Ground-state bootstrap of a soft mode with three components

On the whole of ℝ³, with ħ = 1, H = ½(p_x² + p_y² + p_z²) + V and
  V = −0.25(x² + y² + z²) + 0.5(x² + y² + z²)² + x².
Bound the ground energy E₀ on both sides.

Bounds, including derived ones, are rounded outwards (lower ones down, upper ones up). Widths, growth factors and percentages come from the printed numbers, and keep two significant digits.

Expanded, V = 0.5x⁴ + x²y² + x²z² + 0.5y⁴ + y²z² + 0.5z⁴ + 0.75x² − 0.25y² − 0.25z². The ground state is invariant under z → −z, y → −y, x → −x and (y, z) → (z, y). The partial derivatives of V are
  V_x = 2x³ + 2xy² + 2xz² + 1.5x
  V_y = 2x²y + 2y³ + 2yz² − 0.5y
  V_z = 2x²z + 2y²z + 2z³ − 0.5z
Stationarity, ⟨[H, O]⟩ = 0, gives
  O = xp_x: ⟨p_x²⟩ = 2⟨x⁴⟩ + 2⟨x²y²⟩ + 2⟨x²z²⟩ + 1.5⟨x²⟩
  O = yp_y: ⟨p_y²⟩ = 2⟨x²y²⟩ + 2⟨y⁴⟩ + 2⟨y²z²⟩ − 0.5⟨y²⟩
So E₀ = ⟨ε⟩, with ε = 1.5x⁴ + 3x²y² + 3x²z² + 1.5y⁴ + 3y²z² + 1.5z⁴ + 1.5x² − 0.5y² − 0.5z².

Every state has ⟨O†O⟩ ≥ 0, and the ground state also has ⟨O†[H, O]⟩ ≥ 0, as O cannot lower its energy. For O = ∂_x + W, with a polynomial W, these are ⟨P⟩ ≥ 0 and ⟨N⟩ ≥ 0, where
  P = xV_x + W² − W_x, N = ½V_xx − 2WV_x + 0.5|∇W|², and likewise in the other variables.

From below:
  O = ∂_x + 1.9x: P₁ = 2x⁴ + 2x²y² + 2x²z² + 5.11x² − 1.9
  O = ∂_y + 1.3y: P₂ = 2x²y² + 2y⁴ + 2y²z² + 1.19y² − 1.3
  O = ∂_z + 1.3z: P₃ = 2x²z² + 2y²z² + 2z⁴ + 1.19z² − 1.3
  ε − 0.5P₁ − 0.5P₂ − 0.5P₃ = 0.5x⁴ + x²y² + x²z² + 0.5y⁴ + y²z² + 0.5z⁴ − 1.055x² − 1.095y² − 1.095z² + 2.25
This equals 1.64 + 0.04x²y² + 0.04x²z² + vᵀGv, where the positive pivots of G's Gaussian elimination show that it is a sum of squares:
  v = (y² + z², x², 1), G = [0.5, 0.48, −0.5475; 0.48, 0.5, −0.5275; −0.5475, −0.5275, 0.61], pivots ≈ 0.50, 0.039, 0.010
Hence E₀ ≥ 1.64.

From above:
  O = ∂_x + 2.3x: N₄ = −9.2x⁴ − 9.2x²y² − 9.2x²z² − 3.9x² + y² + z² + 3.395
  O = ∂_y + 2y: N₅ = −8x²y² − 8y⁴ − 8y²z² + x² + 5y² + z² + 1.75
  O = ∂_z + 2z: N₆ = −8x²z² − 8y²z² − 8z⁴ + x² + y² + 5z² + 1.75
  −ε − 0.21N₄ − 0.25N₅ − 0.25N₆ = 0.432x⁴ + 0.932x²y² + 0.932x²z² + 0.5y⁴ + y²z² + 0.5z⁴ − 1.181x² − 1.21y² − 1.21z² − 1.58795
This equals −2.41 + 0.052x²y² + 0.052x²z² + vᵀGv:
  v = (y² + z², x², 1), G = [0.5, 0.44, −0.605; 0.44, 0.432, −0.5905; −0.605, −0.5905, 0.82205], pivots ≈ 0.50, 0.045, 0.015
Hence E₀ ≤ 2.41.

Give weight 1 to x, y and z and weight 2 to each momentum. Both conditions, for all O up to a total weight, and stationarity, for products of two such O, form a semidefinite program in the moments. Its least and greatest ⟨H⟩ bound E₀, and its duals are checked exactly. The width between the bounds is relative to the zero-point energy, E₀ − min V ≈ 1.98.

constraints | free moments | lower | upper | width | seconds
⟨V⟩ with position moments only | 6 | −0.0313 | none | — | 0.03
weight 2, without ⟨O†[H, O]⟩ ≥ 0 | 6 | 1.66 | none | — | 0.05
weight 2 (13 operators) | 6 | 1.66 | 2.34 | 0.34 | 0.08
weight 3 (32 operators) | 14 | 1.9438 | 1.989 | 0.023 | 0.2
weight 4 (71 operators) | 27 | 1.9463027 | 1.94661 | 1.6×10⁻⁴ | 0.4
weight 5 (140 operators) | 49 | 1.94630744 | 1.94630751 | 3.5×10⁻⁸ | 1

Trial states give E₀ ≤ 1.9554 (Hartree product) and E₀ ≤ 1.94630745 (24 oscillator states a variable). The bootstrap's upper bound passes the first at weight 4.

With constraints left out at weight 4, each bound's distance from the opposite end of the best interval, [1.94630744, 1.94630745], grows by the factor in brackets:

restriction | lower | upper
momenta appear in no product | 1.9373 (×1900) | 2.34 (×1300)
no O above weight 2 mixes three variables | 1.9462987 (×1.8) | 1.94661 (×1.0)
⟨O†O⟩ only without momenta | 1.905 (×8700) | 1.965 (×62)
⟨O†[H, O]⟩ ≥ 0 only to weight 3, stationarity kept | 1.9438 (×530) | 1.989 (×140)
no O of weight 4 acts on y or z | 1.9442 (×440) | 1.986 (×130)

The same constraints bound other means. The further columns are uncertified.

mean of | certified at weight 4 | a loose optimum at weight 2, without ⟨O†[H, O]⟩ ≥ 0 | Hartree product state
x² | [0.24624, 0.24632] | 0.2633 | 0.24
y² | [0.32724, 0.32750] | 0.39 | 0.32
x²y² | [0.07600, 0.07611] | 0.045 | 0.079
y²z² | [0.09876, 0.09894] | 0.093 | 0.10
x⁴ | [0.17451, 0.17474] | 0.1869 | 0.17
p_x² | [1.02284, 1.02293] | 0.95 | 1.03

The loose optimum has ⟨x⁴⟩/⟨x²⟩² = 2.70, while the true ratio is in [2.876, 2.882]. The covariance of x² and y² is in [−0.00467, −0.00446], so they are anticorrelated. A Gaussian with variances 0.24, 0.32 and 0.32 gives E₀ ≤ 1.9717, above the best upper bound by 1.3% of the zero-point energy.